A Delsarte–Yudin test of orthogonal simplices with 4, 6 and 6 vertices as a ground state of 1/r² on S¹²

N = 16 classical particles lie on the unit sphere in ℝ¹³, and r is the chord between two. The energy E sums 1/r² over all 120 pairs, and E₀ is its minimum. The candidate is the vertices of regular simplices of 4, 6 and 6 points, centred at 0 in mutually orthogonal subspaces.

Bounds are rounded outwards (lower ones down, upper ones up). Unlike other decimals, differences from a bound (also as percentages) use its printed value.

The simplices contain 6 pairs with inner product −1/3 and 30 pairs with inner product −1/5, and the other 84 pairs are orthogonal.

With t = x·y = 1 − r²/2, a pair has f(t) = 1/(2 − 2t). The zonal polynomials of S¹² are P₁ = t, P₂ = (13t² − 1)/12, P₃ = (5t³ − t)/4, P₄ = (85t⁴ − 30t² + 1)/56, P₅ = (323t⁵ − 170t³ + 15t)/168, … Decimals are calculated from unrounded values, and then rounded.
t | partners n (mean) | f | P₂ | P₃ | P₄ | P₅
−1/3 | 3/4 | 3/8 | 1/27 | 1/27 | −13/567 | −1/5103
−1/5 | 15/4 | 5/12 | −1/25 | 1/25 | −1/875 | −227/21875
0 | 21/2 | 1/2 | −1/12 | 0 | 1/56 | 0
So E/N = ½ Σ n f = 227/64. The candidate's structure factors S_k = 1 + Σ n P_k are S₁ = 0, S₂ = 1/360, S₃ = 53/45, S₄ = 12593/10800, S₅ = 0.96094, so it's a 1-design. Any configuration's S_k are sums of squares, and for h = Σ c_k P_k,
2E/N = 16c₀ − h(1) + Σ n (f − h) + Σ_(k≥1) c_k S_k.
A bound needs h ≤ f and c₁, c₂, … ≥ 0.

Interpolating f at its own −1/3, −1/3, −1/5, −1/5, 0, 0 gives Newton coefficients 3/8, 9/32, 15/64, 25/128, 25/128, 25/128, and h = 2039/3744 + (14897/24480) P₁ + (12565/21216) P₂ + (12871/27360) P₃ + (217/816) P₄ + (525/5168) P₅. It proves E₀/N ≥ 3.0651, and misses the candidate by (c₂S₂ + c₃S₃ + c₄S₄ + c₅S₅)/2 ≈ 0.482.

In an ideal 2-design, the 15 partners would have Σt = −1, Σt² = 3/13. Radau quadrature puts them at −1 and the root of 91t + 5, with weights 0.19, 14.81. The divided differences of f at −1, −5/91, −5/91 are
order 0: 1/4, 91/192, 91/192
order 1: 91/384, 8281/18432
order 2: 8281/36864
Newton's products expand as
t + 1 = 1 + P₁
(t + 1)(t + 5/91) = 12/91 + (96/91) P₁ + (12/13) P₂
So h = 529/1024 + (91/192) P₁ + (637/3072) P₂. The slack f − h = (8281/36864)(t + 1)(t + 5/91)²/(1 − t) is nonnegative on [−1, 1). Hence E₀/N ≥ (16c₀ − h(1))/2 = (16 × 529/1024 − 115/96)/2, and
3.5338 ≤ E₀/N ≤ 3.5469.

These bounds differ by 0.0131, which is 2.3% of the 0.578 saved over random positions. Of the slack, 25.1% comes from t = −1/3, 45.4% from t = −1/5, 27.3% from t = 0 and 2.2% from S₂. The best of 100 numerical descents has the candidate's energy, to 0.01% of the gap, so its optimality is left open here.

Lower degrees give 3.515 (degree 1, contacts at −0.067).